Density-matrix conditions for an acyclic C₉H₁₁ radical in the Hubbard model

The molecule is C₉H₁₁, with the SMILES [CH2]C(=C)C(C=C)=CC=C. Its nine carbons, numbered in that order, have one π orbital each, and the eight bonds are 1–2–3, 4–5–6, 7–8–9, 2–4 and 4–7. The Hamiltonian is H = −t Σ hᵢⱼ + U Σ nᵢ↑nᵢ↓, where hᵢⱼ = Σσ (c†ᵢσ cⱼσ + h.c.) hops along a bond. Here t = 1 and U = 2, so energies are in units of t.

We bound E₀, the lowest energy of this finite lattice model with nine π electrons and any spin, by minimizing ⟨H⟩ under conditions that every two-electron density matrix obeys. The dual solutions are verified in interval arithmetic.

Bounds are rounded outwards (lower ones down, upper ones up, after a tiny safety margin that can shift even round values). Gaps, gains and their percentages come from the printed numbers.

The Hückel levels are ±2.119, ±1.414, ±1.159, ±0.407 and 0, so nine free electrons leave an open shell, with one in the orbital at 0. The best determinant found gives E₀ ≤ −6.1407 and a Lanczos vector of spin 1/2 over 15,876 determinants gives E₀ ≤ −6.7246, a correlation energy of 0.5839.

Averaged over spin rotations and the symmetry (1↔3), the one- and two-electron density matrices have 1218 distinct entries, which fix ⟨H⟩ and are tied by ⟨Σnᵢ⟩ = 9 and ⟨c†c(Σnᵢ − 9)⟩ = 0. Condition D asks for ⟨A†A⟩ ≥ 0 for every combination A of products cc, which gives blocks of 45 singlet and 36 triplet pairs. Alone, it lets all 36 electron pairs take the ground state of two electrons with the one-body terms divided by 8. That energy is at least −0.4596 for a singlet and −0.4417 for a triplet, so E₀ ≥ 36×(−0.4596) = −16.5456. This puts 7.63 electrons in one orbital.

Q does the same for c†c†, and G for c†c less a constant, with 81 charge and 81 spin operators. T1 and T2 ask for ⟨A†A + AA†⟩ ≥ 0 with A made of ccc or of c†cc, in which three-electron terms cancel. Here their terms lie on at most two atoms or on one of the 9 connected triples. Symmetry splits the blocks further.

conditions | largest block | seconds | E₀ ≥ | gap/correlation energy
DQ | 37 | 1.9 | −7.871 | 196%
DG | 65 | 4.1 | −6.881 | 27%
DQG | 65 | 4.8 | −6.8488 | 21%
DQG + T1 | 72 | 5.8 | −6.7978 | 13%
DQG + T2 terms within a bond | 65 | 4.9 | −6.8488 | 21%
DQG + T2 terms on any two atoms | 179 | 7.9 | −6.7902 | 11%
DQG + T1 + T2 | 224 | 15 | −6.7649 | 6.9%
DQG at Sᶻ = ½, without the spin average | 129 | 56 | −6.8142 | 15%

The optima found violate the missing conditions by these lowest eigenvalues, for A with a unit vector of coefficients over distinct products of spin orbitals.

optimum | Q (singlet, triplet) | G (charge, spin) | T1 (spin ½, 3/2) | T2 (spin ½, 3/2)
D | −3.2, −3.2 | −8.2, −27 | −2.9, −2.4 | −17, −17
DQ | imposed | −0.36, −0.36 | −0.084, −0.040 | −0.40, −0.32
DG | −0.043, −0.0051 | imposed | −0.042, −0.018 | −0.063, −0.019
DQG | imposed | imposed | −0.0093, −0.015 | −0.017, −0.017
DQG + T1 | imposed | imposed | imposed | −0.011, −0.0079

A most violated T2 operator at the DQG optimum has 20%, 80% and 0% of its weight on one, two and three atoms. Of the 0.0839 that T1 and T2 gain together, T1 alone brings 61% and T2 within bonds 0%. Taking one block out of DQG lowers its unrounded bound by 0.158 for G's spin block, 0.062 for G's charge block, 0.028 for D's singlets and 0.028 for Q's singlets, and by under 0.001 for D's triplets or Q's triplets. Some of the uncertified optimal moments compare with the symmetry-averaged trial state's as follows.

moment | DQ | DQG | all five | trial state
⟨n₁↑n₁↓⟩ | 0.060 | 0.096 | 0.101 | 0.106
⟨n₂↑n₂↓⟩ | 0.104 | 0.172 | 0.181 | 0.185
⟨n₄↑n₄↓⟩ | 0.090 | 0.164 | 0.177 | 0.183
⟨n₅↑n₅↓⟩ | 0.085 | 0.160 | 0.164 | 0.166
⟨n₆↑n₆↓⟩ | 0.084 | 0.134 | 0.139 | 0.141
⟨h₁₂⟩ | 1.215 | 1.186 | 1.187 | 1.204
⟨h₂₄⟩ | 0.636 | 0.763 | 0.764 | 0.723
⟨h₄₅⟩ | 0.755 | 0.869 | 0.850 | 0.831
⟨h₄₇⟩ | 1.413 | 1.293 | 1.332 | 1.368
⟨h₅₆⟩ | 1.665 | 1.581 | 1.602 | 1.619
⟨S₁·S₂⟩ | −0.579 | −0.279 | −0.265 | −0.261
⟨S₂·S₄⟩ | −0.147 | −0.110 | −0.096 | −0.077
⟨S₄·S₅⟩ | −0.211 | −0.138 | −0.119 | −0.108
⟨S₄·S₇⟩ | −0.665 | −0.281 | −0.293 | −0.301
natural occupation 4 | 1.919 | 1.783 | 1.787 | 1.821
natural occupation 5 | 1.000 | 1.000 | 1.000 | 1.000
natural occupation 6 | 0.081 | 0.217 | 0.213 | 0.179

As U varies, the first three rungs give these lower bounds.

U | best determinant | trial spin | E₀ ≤ | DQ | DG | DQG | last gap/correlation energy
−4 | −20.559 | 1/2 | −21.642 | −144.001 | −22.969 | −22.903 | 116%
1 | −8.092 | 1/2 | −8.270 | −8.757 | −8.320 | −8.310 | 22%
2 | −6.1407 | 1/2 | −6.7246 | −7.871 | −6.881 | −6.8488 | 21%
4 | −3.723 | 1/2 | −4.613 | −6.692 | −4.956 | −4.908 | 33%
8 | −1.964 | 1/2 | −2.646 | −5.317 | −3.068 | −3.036 | 57%
16 | −0.995 | 1/2 | −1.379 | −3.892 | −1.701 | −1.691 | 81%